Glauber dynamics of a lattice gas on the centred square lattice

Every site of the centred square lattice (each corner site has 4 axial bonds and 4 diagonal bonds; each centre site has 4 diagonal bonds) has a particle (●) or none (○). A configuration's weight has a factor 1/2 per bond with both ends occupied, 3 per particle on corner sites and 1/5 per particle on centre sites. At rate 1 each site is redrawn given the rest. Bound the generator's least nonzero decay rate Δ, for all large periodic systems whose sides are multiples of 6 cells.

All bounds and ranges are rounded outwards (lower limits down, upper ones up). The percentage width comes from the printed bounds.

Dobrushin's bound. A one-site difference between two coupled copies heals at rate 1. It spreads to a neighbour no faster than its influence, the total variation by which it changes that neighbour's law. So Δ ≥ 1 − Σ influence. Throughout, outside neighbours are treated as independent, even if shared or adjacent, which only adds cases. A site's law, as one neighbour (the partner) changes, with one row for each value of its odds:
other neighbours | odds ●:○ without the partner | P(●) if the partner is ●, ○ | influence
corner site, axial bond (largest only):
axial ●●●, diagonal ●○○○ | 3:16 | 3/35, 3/19 | 48/665
axial ●●●, diagonal ○○○○ | 3:8 | 3/19, 3/11 | 24/209
axial ●●○, diagonal ○○○○ | 3:4 | 3/11, 3/7 | 12/77
axial ●○○, diagonal ○○○○ | 3:2 | 3/7, 3/5 | 6/35
axial ○○○, diagonal ○○○○ | 3:1 | 3/5, 3/4 | 3/20
corner site, diagonal bond (largest only):
axial ●●●●, diagonal ○○○ | 3:16 | 3/35, 3/19 | 48/665
axial ●●●○, diagonal ○○○ | 3:8 | 3/19, 3/11 | 24/209
axial ●●○○, diagonal ○○○ | 3:4 | 3/11, 3/7 | 12/77
axial ●○○○, diagonal ○○○ | 3:2 | 3/7, 3/5 | 6/35
axial ○○○○, diagonal ○○○ | 3:1 | 3/5, 3/4 | 3/20
centre site, diagonal bond:
diagonal ●●● | 1:40 | 1/81, 1/41 | 40/3321
diagonal ●●○ | 1:20 | 1/41, 1/21 | 20/861
diagonal ●○○ | 1:10 | 1/21, 1/11 | 10/231
diagonal ○○○ | 1:5 | 1/11, 1/6 | 5/66
Here weighting corner and centre sites 4:3 multiplies each term by the neighbour's weight over the site's, and 1 − max(4·6/35 + 3·5/66, (16/3)·6/35) gives Δ ≥ 3/35.

Pairs. Minus the generator is a sum H of projectors hₓ = 1 − (conditional average over site x), which commute unless adjacent, so H² ≥ H + Σ{h,h′} over bonds. Also {h,h′} ≥ −c(th + h′/t) for any t > 0, with c the two sites' maximal correlation given the rest. The largest distinct values:
bond | their odds without each other | joint weights | c²
axial | 3:4, 3:4 | [[9,24], [24,32]] | 288²/(33·56·33·56) = 0.0243
axial | 3:4, 3:2 | [[9,12], [24,16]] | 144²/(21·40·33·28) = 72/2695
axial | 3:2, 3:2 | [[9,12], [12,8]] | 72²/(21·20·21·20) = 36/1225
axial | 3:2, 3:1 | [[9,6], [12,4]] | 36²/(15·16·21·10) = 9/350
diagonal | 3:8, 1:5 | [[3,30], [16,80]] | 240²/(33·96·19·110) = 20/2299
diagonal | 3:4, 1:5 | [[3,30], [8,40]] | 120²/(33·48·11·70) = 10/847
diagonal | 3:2, 1:5 | [[3,30], [4,20]] | 60²/(33·24·7·50) = 1/77
diagonal | 3:1, 1:5 | [[3,30], [2,10]] | 30²/(33·12·5·40) = 1/88
So c ≤ 6/35 on axial bonds and 0.114 on diagonal bonds. Then weighting corner and centre sites 2:1 multiplies each term by the neighbour's weight over the site's, and 1 − max(4·6/35 + 2·0.114, 8·0.114) gives Δ ≥ 0.0862.

The coefficient of h may depend on the other sites, which h leaves alone. An exact check shows {h,h′} + ah + a′h′ ≥ 0 with these a, listed by the site's odds without its partner, for partner ●, ○:
corner site, axial bond: 3:128 → 0.767, 0.065; 3:64 → 0.074, 0.021; 3:32 → 0.132, 0.037; 3:16 → 0.153, 0.065; 3:8 → 0.175, 0.102; 3:4 → 0.188, 0.141; 3:2 → 0.181, 0.162; 3:1 → 0.146, 0.161
centre site, diagonal bond: 1:40 → 0.196, 0.025; 1:20 → 0.253, 0.054; 1:10 → 0.337, 0.108; 1:5 → 0.457, 0.196
corner site, diagonal bond: 3:128 → −0.691, 0.116; 3:64 → 0.122, 0.008; 3:32 → 0.119, 0.015; 3:16 → 0.13, 0.021; 3:8 → 0.132, 0.029; 3:4 → 0.115, 0.035; 3:2 → 0.075, 0.038; 3:1 → 0.022, 0.035
Over its bonds, a site's a add up, in some of the tightest cases, to 0.102 + 3·0.188 + 4·0.029 = 0.782 amid axial ●●●○, diagonal ○○○○ (corner); 2·0.102 + 2·0.188 + 3·0.029 + 0.115 = 0.782 amid axial ●●○○, diagonal ●○○○ (corner); 2·0.141 + 2·0.181 + 4·0.035 = 0.784 amid axial ●●○○, diagonal ○○○○ (corner); 3·0.141 + 0.181 + 3·0.035 + 0.075 = 0.784 amid axial ●○○○, diagonal ●○○○ (corner); 3·0.162 + 0.146 + 4·0.038 = 0.784 amid axial ●○○○, diagonal ○○○○ (corner); 4·0.065 + 4·0.132 = 0.788 amid axial ○○○○, diagonal ●●●● (corner); 3·0.108 + 0.457 = 0.781 amid diagonal ●○○○ (centre); 4·0.196 = 0.784 amid diagonal ○○○○ (centre). The largest possible sum is 0.788, so Δ ≥ 0.212.

Clusters. A semidefinite program shares the products in H² among the bonds and the connected sets of k sites, so that each set's Σb{h,h′} + Σah is ≥ 0 for every boundary. Then Δ ≥ 1 − Σa, summed over the sets that contain a site.
k | shapes | boundary cases | Δ ≥ (each a constant) | Δ ≥ (each a depends on the neighbours) | unknowns in the latter | seconds
2 | 2 | 68 | 0.0867 | 0.219 | 40 | 0.1
3 | 5 | 806 | 0.327 | 0.369 | 231 | 3
Without the positive products of non-neighbours, k = 3 gives 0.368.

Upper bound. Δ ≤ ⟨H²⟩/⟨H⟩ for any test function. Take Σεₓuₓ, with u = 1, 0 on ●, ○ and ε having phases in multiples of π/3 whose differences have mean cosine −1 on axial bonds and 0 on diagonal bonds (averaging over the pattern's symmetric images gives every such bond that mean), of size 4:1 on corner and centre sites. With dₓ = hₓuₓ, the ratio is 1 + 2Σ_bonds Re(ε*ε′)⟨dd′⟩/Σ_sites |ε|²⟨d²⟩. Each average lies between its extremes over all boundary conditions of a surrounding patch:
patch | ⟨d²⟩ corner | ⟨d²⟩ centre | ⟨dd′⟩ axial | ⟨dd′⟩ diagonal | Δ ≤
14 sites (0.08 s) | 0.189 to 0.228 | 0.0463 to 0.084 | 0.0295 to 0.0371 | 0.0063 to 0.0139 | 0.495
20 sites (1 s) | 0.194 to 0.226 | 0.0491 to 0.0672 | 0.0297 to 0.0359 | 0.0067 to 0.0104 | 0.484
Per cell, the last is 1 + (−64·0.0297)/(16·0.226 + 0.0672). So 0.369 ≤ Δ ≤ 0.484, a width of 24% of the upper bound.